First hole band in a continuum model of twisted bilayer WSe₂ at 2°, with a 40 meV bias

Take a moiré period of 9.5 nm and a mass of 0.43 mₑ, rounded so that a wave p = (h, j), in reciprocal vectors 60° apart, costs 52|p|² = 52(h² + hj + j²) meV. Summing over g = (1, 0), (−1, 1), (0, −1), and with illustrative couplings, one valley's holes see −30 Σ cos(g·r + 90°) + 20 in layer 1 and −30 Σ cos(g·r − 90°) − 20 in layer 2. Tunnelling out of layer 2 multiplies by −9 Σ exp(iq·r), over q = (−1/3, −1/3), (2/3, −1/3), (−1/3, 2/3). Bloch vector k has p = k + G + K in layer 1 and k + G − K in layer 2, with K = (1/3, 1/3). G is any reciprocal vector. With bands E₁(k) ≤ E₂(k) ≤ …, bound the first one's width W and the gap Δ = min E₂ − max E₁, and test whether the band is topological.

Bounds not marked as approximate are rounded outwards (lower ones down, upper ones up), scaled squared distances up and margins down. Percentages and bounds on W and Δ come from the printed numbers.

The potential is at least −98 and the tunnelling at most 27 in norm, so H ≥ 52|p|² − 125. Using that on the waves beyond a cutoff, in the Schur complement, gives a lower matrix to set against Ritz's. At Γ and ±K, combine each wave with its turns by 120°, which takes (1, 0) to (−1, 1), and by 240°, weighted by 1, ωᵐ and ω²ᵐ, with ω = exp(2πi/3). H conserves this rotation index m, and the waves with |p|² ≤ 1/3 give these small matrices:

k | m | layer: diagonal entry | size of coupling | lowest level ≤ | with more waves
Γ | 0 | 1: 52/3 + 20 − 30 cos 90° = 112/3; 2: 52/3 − 20 − 30 cos 90° = −8/3 | 18 | −9.57 | [−13.95, −13.94]
Γ | 1 | 1: 52/3 + 20 − 30 cos 210° ≈ 63.314; 2: 52/3 − 20 − 30 cos 210° ≈ 23.314 | 9 | 21.39 | [−0.73, −0.72]
Γ | 2 | 1: 52/3 + 20 − 30 cos 330° ≈ 11.353; 2: 52/3 − 20 − 30 cos 330° ≈ −28.647 | 9 | −30.57 | [−42.03, −42.02]
K | 0 | 1: 52/3 + 20 − 30 cos 90° = 112/3; 2: −20 | 9√3 | −23.96 | [−44.98, −44.97]
K | 1 | 1: 52/3 + 20 − 30 cos 330° ≈ 11.353 | – | 11.36 | [−3.14, −3.13]
K | 2 | 1: 52/3 + 20 − 30 cos 210° ≈ 63.314 | – | 63.32 | [7.66, 7.67]
−K | 0 | 1: 20; 2: 52/3 − 20 − 30 cos 90° = −8/3 | 9√3 | −10.60 | [−17.43, −17.42]
−K | 1 | 2: 52/3 − 20 − 30 cos 330° ≈ −28.647 | – | −28.64 | [−41.93, −41.92]
−K | 2 | 2: 52/3 − 20 − 30 cos 210° ≈ 23.314 | – | 23.32 | [0.28, 0.29]

In the whole zone |k| ≤ 1/√3, and one lower matrix serves for all levels below −2 if the omitted waves lie higher:

waves | omitted waves at least | upper − lower for E₁ and E₂ at the corners
24 | 52(√(13/3) − 1/√3)² − 125 ≈ −7 | no bound
42 | 52(√(19/3) − 1/√3)² − 125 ≈ 71 | up to about 0.45
72 | 52(√(31/3) − 1/√3)² − 125 ≈ 237 | up to about 0.0053
108 | 52(√(49/3) − 1/√3)² − 125 ≈ 499 | up to about 1.9×10⁻⁵

The rotations and a mirror with complex conjugation leave 1/6 of the zone, a triangle with corners Γ = (0, 0), K′ = (2/3, −1/3) and K = (1/3, 1/3) (K′ is equivalent to −K). Cut it into cells, and let μ ≤ E₁ be the lower matrix's least eigenvalue. For any point c, μ − 52|k − c|² is concave in k, so its least value at the corners bounds the whole cell. With rounded entries, four triangles give E₁ ≥ −47.17:

corners | μ there | c | 52 × squared distance to c | least difference
Γ, (1/3, −1/6), (1/6, 1/6) | −42.03, −42.36, −43.47 | (0.18, 0.04) | 2.15, 1.80, 0.76 | −44.23
(1/6, 1/6), (1/3, −1/6), K | −43.47, −42.36, −44.98 | (0.33, 0.13) | 1.15, 4.53, 2.19 | −47.17
(1/3, −1/6), (1/2, 0), K | −42.36, −43.44, −44.98 | (0.33, 0.13) | 4.53, 1.24, 2.19 | −47.17
(1/3, −1/6), K′, (1/2, 0) | −42.36, −41.93, −43.44 | (0.48, −0.11) | 1.72, 2.24, 0.77 | −44.21

From above, freeze each cell's lowest state at its centre. Its energy is convex in k, so the corners prove E₁ ≤ −38.43:

corners | frozen state's energy there
Γ, (1/3, −1/6), (1/6, 1/6) | −40.29, −40.92, −41.64
(1/6, 1/6), (1/3, −1/6), K | −43.12, −38.45, −42.44
(1/3, −1/6), (1/2, 0), K | −38.43, −43.09, −42.46
(1/3, −1/6), K′, (1/2, 0) | −40.89, −40.15, −41.61

E₂ is bounded from below like E₁, after adding to the lower matrix a large multiple of the projector on the centre's lowest state, which has rank one. Conversely, E₁ ≤ −44.9710 at K, E₁ ≥ −41.9204 at K′ and E₂ ≤ −17.4232 at K′, so Δ ≤ 24.4972 and W ≥ 3.0506. The slack is the distance to that, as a share of it. Now bisect the worst cell repeatedly, each half keeping its parent's bound if that is better. Here the corner values and distances aren't rounded.

triangles, at most | min E₁ ≥ | max E₁ ≤ | min E₂ ≥ | W ≤ | slack | time
4 | −47.05 | −38.43 | −17.88 | 8.62 | 183% | 0.4 s
16 | −44.99 | −41.42 | −17.43 | 3.57 | 17% | 1.5 s
64 | −44.9711 | −41.9173 | −17.4235 | 3.0538 | 0.10% | 3.8 s

So 3.0506 ≤ W ≤ 3.0538 and 24.4938 ≤ Δ ≤ 24.4972 meV. The band is isolated, with Δ/W ≥ 8.0, and has m = 2, 0 and 1 at Γ, K and −K. Up to sign, their sum is the Chern number modulo 3, so that is a multiple of 3, perhaps zero.

As the phase varies from its 90°, these are the lowest state's m and the least margin by which it lies below the next:

phase | Γ | K | −K
10° | 0, by 50 | 0, by 59 | 0, by 50
40° | 0, by 31 | 0, by 49 | 0, by 32
70° | 2, by 5.2 | 0, by 33 | 1, by 3.9
100° | 2, by 36 | 0, by 41 | 1, by 30
130° | 2, by 39 | 0, by 40 | 1, by 34
160° | 2, by 22 | 0, by 41 | 1, by 23

So bands 1 and 2 touch at Γ and −K between 40 and 70°.